Band bottom of a centred rectangular array of antidots with plane group cm

A particle in the infinite continuum has H = −∇²/(4π²) + V. The cell is spanned by perpendicular vectors of lengths 1 and 1.25, with the extra translation (1/2, 1/2). With centres in fractional coordinates, V = 8 in a square of side 0.22 (parallel to the axes) centred at (0, 1/2); V = 8 in squares of side 0.3 (parallel to the axes) centred at (0.2, 0.2) and (0.3, 0.7); and V = 0 elsewhere. Bound its least energy E₀.

Bounds are rounded outwards (lower ones down, upper ones up), and each term in a sum's upper bound is rounded up. Percentage widths come from the printed numbers.

The squares fill f = 2×0.22²/1.25 ≈ 0.07744 and 4×0.3²/1.25 ≈ 0.2880 of the cell. So ⟨V⟩ ≈ 2.9235, its variance is σ² ≈ 14.84, and 0 ≤ E₀ ≤ 2.93. Wave vectors are listed in the reciprocal basis, so exp(2πi G·r) is periodic for integers G = (h, j) with h + j even, and |G|² = h² + 0.64j². The ground state is periodic, and every wave but the constant has kinetic energy t = |G|² ≥ 1.64. Temple's bound fails, since 1.64 doesn't exceed ⟨V⟩. Capping all those t at 1.64 lowers H to 1.64 + V minus 1.64 times the projector on the constant. So E is a lower bound if 1.64 + V − E is positive, with harmonic mean at least 1.64. At E = 0.52 that mean is 1/(0.07744/9.12 + 0.288/9.12 + 0.63456/1.12) ≈ 1.648.

The Fourier coefficients are V(G) = Σ V f F S, where F is the product of sin x/x at x = π × side × each Cartesian component of G, and S is the mean of exp(−2πi G·r) over the centres. Let w sum |V(G)|² over a set of equivalent G, so that by Parseval the w total σ². Off the constant, H ≥ t, so by the Schur complement any E below 1.64 with Σ w/(t − E) ≤ ⟨V⟩ − E is a lower bound. Try E = −0.17, with F and w calculated from unrounded values:

G | count | t | F | S | w | w/(t + 0.17) ≤
(1, 1) | 4 | 1.64 | 0.876, 0.779 | −1, 0.095 − 0.294i | 1.665 | 0.920
(0, 2) | 2 | 2.56 | 0.808, 0.662 | 1, −0.809 − 0.588i | 2.681 | 0.983
(2, 0) | 2 | 4 | 0.711, 0.505 | 1, −0.809 | 0.5005 | 0.121
(2, 2) | 4 | 6.56 | 0.574, 0.334 | 1, 0.655 + 0.476i | 3.490 | 0.519
(1, 3) | 4 | 6.76 | 0.554, 0.292 | −1, −0.25 + 0.182i | 1.107 | 0.160
(3, 1) | 4 | 9.64 | 0.401, 0.099 | −1, −0.25 + 0.769i | 0.498 | 0.051
(0, 4) | 2 | 10.24 | 0.362, 0.042 | 1, 0.309 + 0.951i | 0.1457 | 0.014
(2, 4) | 4 | 14.24 | 0.258, 0.021 | 1, −0.25 − 0.769i | 0.0925 | 0.007

The remaining 4.66, or 31% of σ², has t ≥ 14.76 and adds at most 0.313. The total, 3.088, is under ⟨V⟩ − E ≥ 3.093, so E₀ ≥ −0.17, which is worse than 0.52, and even than min V.

Now keep all waves below t = Λ, and write [g] for a function's matrix in them. Schur's bound subtracts ([V²] − [V]²)/(Λ − E) from [V]. Capping the kinetic energy at Λ replaces [V] by [1/(Λ + V − E)]⁻¹ − Λ + E, since a positive g is at least [1/g]⁻¹. Either way, E is a lower bound if t plus that matrix has no eigenvalue below E.

waves | Λ | Ritz (upper) | Schur | capped | width/(⟨V⟩ − E₀) | time
1 | 1.64 | 2.93 | −1.63 | 0.52 | 135% | 5 ms
9 | 6.56 | 1.29 | 0.65 | 1.00 | 16% | 5 ms
23 | 14.2 | 1.167 | 1.036 | 1.078 | 5.0% | 6 ms
67 | 36 | 1.142 | 1.115 | 1.119 | 1.3% | 20 ms
199 | 102 | 1.1360 | 1.1305 | 1.1308 | 0.29% | 0.2 s
593 | 306 | 1.1346 | 1.1335 | 1.1335 | 0.061% | 3.3 s

So 1.1335 ≤ E₀ ≤ 1.1346. From 67 waves on, the width falls about as Λ^−1.4. The Ritz state has kinetic energy 0.77, and 0.75% and 3.8% of its weight in the two sets of squares, which fill 7.7% and 29%.

Second-order perturbation theory has Σw/t ≈ 1.015 + 1.047 + 0.125 + 0.532 + 0.164 + 0.052 + 0.014 + 0.006, plus at most 0.316. Its energy, in [−0.35, −0.03], is provably too low.

At other strengths:

V scaled by | ⟨V⟩ | capped, one wave | E₀ from 199 waves
−1 | −2.92 | −7.05 | [−5.363, −5.350]
0.25 | 0.73 | 0.36 | [0.554, 0.556]
1 | 2.92 | 0.52 | [1.1308, 1.1360]
4 | 11.69 | 0.58 | [1.514, 1.538]